Both bounds from the moments of r₁₂: masses 1 and 1 with the repulsion 1/(6r²)

In the 3D continuum, two particles around a fixed centre have, in scaled units,
H = p₁²/2 + p₂²/2 − 1/r₁ − 1/r₂ + V, with V = 1/(6r₁₂²).
Bound the lowest energy E.

Final and intermediate bounds are rounded outwards (lower ones down, upper ones up), with their terms rounded in the safe direction and Δ down. Gaps come from the printed bounds.

1. The bare state. Without V the ground state is φ = exp(−r₁ − r₂), at −1, and the next level is 3/8 higher. That alone gives E ≥ −1. Convolving the two clouds gives u = r₁₂ the density (u²/2 + u³ + 2u⁴/3)e^(−2u), so
⟨1/u²⟩ = 2/3, ⟨1/u⟩ = 5/8, ⟨u⟩ = 35/16, ⟨u²⟩ = 6, ⟨u³⟩ = 315/16, ⟨u⁴⟩ = 75, ⟨u⁵⟩ = 10395/32, ⟨u⁶⟩ = 1575.

2. Lower bounds. For any f(u), write ⟨f⟩φ as fφ plus a part orthogonal to φ. A state's overlap with the first is limited by its ⟨V⟩, and with the second by its excitation energy, through Cauchy–Schwarz. So E ≥ −1 + Δ whenever 0 < Δ < 3/8 and ⟨f⟩²/Δ ≥ ⟨f²/V⟩ + Var f/(3/8 − Δ).
f = 1 is Bazley's choice: ⟨1/V⟩ ≤ 36 allows Δ = 0.02777, so E ≥ −0.97223.
f = 1 − 0.2u: f² = 1 − 0.4u + 0.04u², ⟨f⟩ ≥ 0.5625, ⟨f²/V⟩ ≤ 6.75 and Var f ≤ 0.04860. As 0.5625²/0.04587 ≥ 6.75 + 0.04860/(3/8 − 0.04587), E ≥ −0.95413.
f = 1 − 0.4u + 0.04u²: f² = 1 − 0.8u + 0.24u² − 0.032u³ + 0.0016u⁴, ⟨f⟩ ≥ 0.365, ⟨f²/V⟩ ≤ 2.25 and Var f ≤ 0.04678. As 0.365²/0.05559 ≥ 2.25 + 0.04678/(3/8 − 0.05559), E ≥ −0.94441.

3. Upper bounds. The trial state g(u)φ lies ⟨g′² + Vg²⟩/⟨g²⟩ above −1.
g = 1: E ≤ −1 + 0.11112 = −0.88888.
g = 1 + 0.17u: g² = 1 + 0.34u + 0.0289u² and g′² = 0.0289, so E ≤ −1 + (0.0289 + 0.15135)/1.9171 ≤ −0.90597.
g = 1 + 0.26u − 0.02u²: g² = 1 + 0.52u + 0.0276u² − 0.0104u³ + 0.0004u⁴ and g′² = 0.0676 − 0.0208u + 0.0016u², so E ≤ −1 + (0.0317 + 0.16649)/2.1283 ≤ −0.90687.

Result: −0.94441 ≤ E ≤ −0.90687. Relative to the trial energy's rise above step 1, 0.09313, the gaps are 70.2% (constant f), 50.7% (linear f) and 40.3% (quadratic f).

Second case. Two particles around a fixed centre have, in scaled units,
H = p₁²/2 + p₂²/2 − 1/r₁ − 1/r₂ + V, with V = 1/(10r₁₂²).

1. The bare state. As in the last case.

2. Lower bounds. Now E ≥ −1 + Δ whenever 0 < Δ < 3/8 and ⟨f⟩²/Δ ≥ ⟨f²/V⟩ + Var f/(3/8 − Δ).
f = 1 is Bazley's choice: ⟨1/V⟩ ≤ 60 allows Δ = 0.01666, so E ≥ −0.98334.
f = 1 − 0.2u: f² = 1 − 0.4u + 0.04u², ⟨f⟩ ≥ 0.5625, ⟨f²/V⟩ ≤ 11.25 and Var f ≤ 0.04860. As 0.5625²/0.02777 ≥ 11.25 + 0.04860/(3/8 − 0.02777), E ≥ −0.97223.
f = 1 − 0.4u + 0.039u²: f² = 1 − 0.8u + 0.238u² − 0.0312u³ + 0.001521u⁴, ⟨f⟩ ≥ 0.359, ⟨f²/V⟩ ≤ 3.6045 and Var f ≤ 0.04895. As 0.359²/0.03438 ≥ 3.6045 + 0.04895/(3/8 − 0.03438), E ≥ −0.96562.

3. Upper bounds. The trial state g(u)φ lies ⟨g′² + Vg²⟩/⟨g²⟩ above −1.
g = 1: E ≤ −1 + 0.066667 ≤ −0.93333.
g = 1 + 0.09u: g² = 1 + 0.18u + 0.0081u² and g′² = 0.0081, so E ≤ −1 + (0.0081 + 0.078727)/1.4423 ≤ −0.93979.
g = 1 + 0.15u − 0.013u²: g² = 1 + 0.3u − 0.0035u² − 0.0039u³ + 0.000169u⁴ and g′² = 0.0225 − 0.0078u + 0.000676u², so E ≤ −1 + (0.009494 + 0.084315)/1.5711 ≤ −0.94029.

Result: −0.96562 ≤ E ≤ −0.94029. Relative to the trial energy's rise above step 1, 0.05971, the gaps are 72.1% (constant f), 53.5% (linear f) and 42.4% (quadratic f).

Third case. Two particles around a fixed centre have, in scaled units,
H = p₁²/2 + p₂²/2 − 1/r₁ − 1/r₂ + V, with V = 1/(20r₁₂²).

1. The bare state. As in the last case.

2. Lower bounds. Now E ≥ −1 + Δ whenever 0 < Δ < 3/8 and ⟨f⟩²/Δ ≥ ⟨f²/V⟩ + Var f/(3/8 − Δ).
f = 1 is Bazley's choice: ⟨1/V⟩ ≤ 120 allows Δ = 0.00833, so E ≥ −0.99167.
f = 1 − 0.2u: f² = 1 − 0.4u + 0.04u², ⟨f⟩ ≥ 0.5625, ⟨f²/V⟩ ≤ 22.5 and Var f ≤ 0.04860. As 0.5625²/0.01397 ≥ 22.5 + 0.04860/(3/8 − 0.01397), E ≥ −0.98603.
f = 1 − 0.41u + 0.041u²: f² = 1 − 0.82u + 0.2501u² − 0.03362u³ + 0.001681u⁴, ⟨f⟩ ≥ 0.34912, ⟨f²/V⟩ ≤ 6.8016 and Var f ≤ 0.04915. As 0.34912²/0.01756 ≥ 6.8016 + 0.04915/(3/8 − 0.01756), E ≥ −0.98244.

3. Upper bounds. The trial state g(u)φ lies ⟨g′² + Vg²⟩/⟨g²⟩ above −1.
g = 1: E ≤ −1 + 0.033334 ≤ −0.96666.
g = 1 + 0.04u: g² = 1 + 0.08u + 0.0016u² and g′² = 0.0016, so E ≤ −1 + (0.0016 + 0.035914)/1.1846 ≤ −0.96833.
g = 1 + 0.07u − 0.006u²: g² = 1 + 0.14u − 0.0071u² − 0.00084u³ + 0.000036u⁴ and g′² = 0.0049 − 0.00168u + 0.000144u², so E ≤ −1 + (0.002089 + 0.037273)/1.2498 ≤ −0.96850.

Result: −0.98244 ≤ E ≤ −0.96850. Relative to the trial energy's rise above step 1, 0.0315, the gaps are 73.6% (constant f), 55.7% (linear f) and 44.3% (quadratic f).